Two fermions and an impurity in a one-dimensional trap

Two identical fermions A of mass 4 and an atom B of mass 1 move on a continuous line, each in a harmonic trap with ħ = ω = 1. Pairs repel by gδ(x − x′), with g(AB) = 5. E is the third level of odd parity of the internal motion, without the centre of mass's ½.

Bounds are rounded outwards (lower ones down, upper ones up). Gaps come from the printed numbers.

In mass-scaled coordinates this is a plane oscillator, where a pair of reduced mass μ makes a δ line of strength γ = g√μ: 5√(4/5) = 4.4721 for AB. Each ordering fills a wedge of angle φ, with cos²φ = 2 × (4/5)/4² = 1/10 (71.57°) for AAB and cos²φ = (4/5) × (4/5)/1² = 16/25 (36.87°) for ABA. Free levels are 2, 4, 4, 6, 6, 6, 8, 8, …, and hard cores on all three pairs give 1 + 180°/36.87° in ABA, so 4 ≤ E ≤ 5.883.

In the free states with (2, 1) and (0, 3) quanta along and across AA, √π V = 2 × 4.4721 × [[99/400, 0.1949], [0.1949, 297/400]] ≈ [[2.214, 1.743], [1.743, 6.641]], with eigenvalues 1.610 and 7.245, so first order estimates 4 + 7.245/√π = 8.088, beyond even the hard-core value.

Weinstein weakens each line by letting it act on only n Hermite modes. With G their free resolvent, each negative eigenvalue of 1/γ + G(ε) is a level lifted above ε. Take ε = 5.11 and the mode x exp(−x²/2), which leaves 3.61 for the motion across. On one line G = Γ(−1.555)/2Γ(−1.055) = 0.0647. Between lines whose directions differ by θ, √π G = Σⱼ C(2j, j) 4⁻ʲ cos²ʲ⁻¹θ (cos²θ − 2j sin²θ)/(2j + 2 − ε):
AB and the other AB, θ = 180° − 36.87°: −√(16/25) × [−1/3.11 + (1/25)/1.11 − (24/125)/0.89 − (608/3125)/2.89 − 0.161/4.89 + …], so the whole series gives G = 0.2905.
On the normalized difference of the AB modes, 1/γ + G = 0.2236 + 0.0647 − 0.2905 ≈ −0.0022. Of three free levels under 5.11, two can stay, so E ≥ 5.11. At 5.16, 0.023 lifts zero of three, too few.

Rayleigh–Ritz with polynomials in each wedge's polar coordinates gives upper bounds. Gaps are relative to the shift from 4, about 1.30.
n | trial functions | lower | upper | gap | time
1 | hard cores | 5.11 | 5.89 | 60% | 20 ms
2 | hard cores | 5.22 | 5.89 | 52% | 30 ms
4 | 40 | 5.3030 | 5.3051 | 0.16% | 50 ms
8 | 84 | 5.30458 | 5.30476 | 0.014% | 70 ms
16 | 180 | 5.304729 | 5.304752 | 0.0018% | 0.15 s
32 | 288 | 5.3047477 | 5.3047513 | 0.00028% | 0.35 s
So 5.3047477 ≤ E ≤ 5.3047513.

The same methods enclose the other low levels of this symmetry.
level | free | bounds (lower at n = 8) | all cores hard
lowest | 2 | [3.319964, 3.320007] | 1 + 180°/71.57° ≈ 3.515 in AAB
second | 4 | [5.023202, 5.023227] | 3 + 180°/71.57° ≈ 5.515 in AAB
fourth | 6 | [6.003116, 6.003117] | 1 + 360°/71.57° ≈ 6.030 in AAB
fifth | 6 | [6.931602, 6.931681] | 5 + 180°/71.57° ≈ 7.515 in AAB
sixth | 6 | [7.28151, 7.28198] | 3 + 180°/36.87° ≈ 7.882 in ABA

Scaling all couplings:
g(AB) | lower at n = 16 | upper
0.5 | 4.3574528 | 4.3574539
2.5 | 5.064092 | 5.064110
10 | 5.458874 | 5.458885
50 | 5.7916184 | 5.7916186